Onsager's bound for 16 ions in a round harmonic trap

16 classical point ions move in three dimensions, each of charge q = 1. A pair at distance r has the energy qq′/r, and the trap gives each particle ρ²/2, where ρ is its distance from the centre. A charge 5 of the same sign is fixed at the centre. Enclose the lowest energy E₀.

Bounds are rounded outwards (lower ones down, upper ones up). Gaps come from the printed bounds.

Onsager's idea is to smear each charge over a ball of radius a. By Newton's theorem that can only lower the repulsions, and it adds the self-energy 3q²/(5a). The result is a charged fluid, whose energy is convex in its density, so it can't lie below the fluid's equilibrium.

The fluid. A layer that encloses the charge y balances at ρ³ = y, and adds (3/2)(y²)^(1/3) per unit charge, whose integral is 0.9(y⁵)^(1/3). Here y runs from 5 to 21, so ρ runs from 1.71 to 2.7589 and the energy is 130.70.

Smearing also raises a particle's trap energy by (3/10)qa². The two costs are least at a³ = q, when the ball has the fluid's density, and then total 0.9q²/a. So a = 1, and with the unrounded a each particle costs 0.9. Subtracting 14.40 gives E₀ ≥ 116.30.

The best of 300 numerical descents gives 116.30 ≤ E₀ ≤ 117.32. Its particles lie at these ρ:
fluid | crystal | 2a | median distance to the nearest particle
1.71–2.76 | 16 at 2.21 | 2.00 | 1.83

Overlapping balls account for under 0.1% of the gap (uncertified, from unrounded values): 18 pairs within 2.00, the closest at 1.83. The rest is the smeared crystal's energy above the fluid's. Relative to the correlation energy, 13.38, by which the crystal undercuts the 130.70 of the fluid, the gap is 7.6%. Other shapes, each at its best size, do no better:
smearing | lower bound | gap
hollow spheres | 115.58 | 13%
Gaussian clouds | 115.81 | 11%

By the virial theorem the trap holds a third of E₀, so in any ground state its energy is between 38.76 and 39.11, and the root-mean-square ρ between 2.2011 and 2.2111.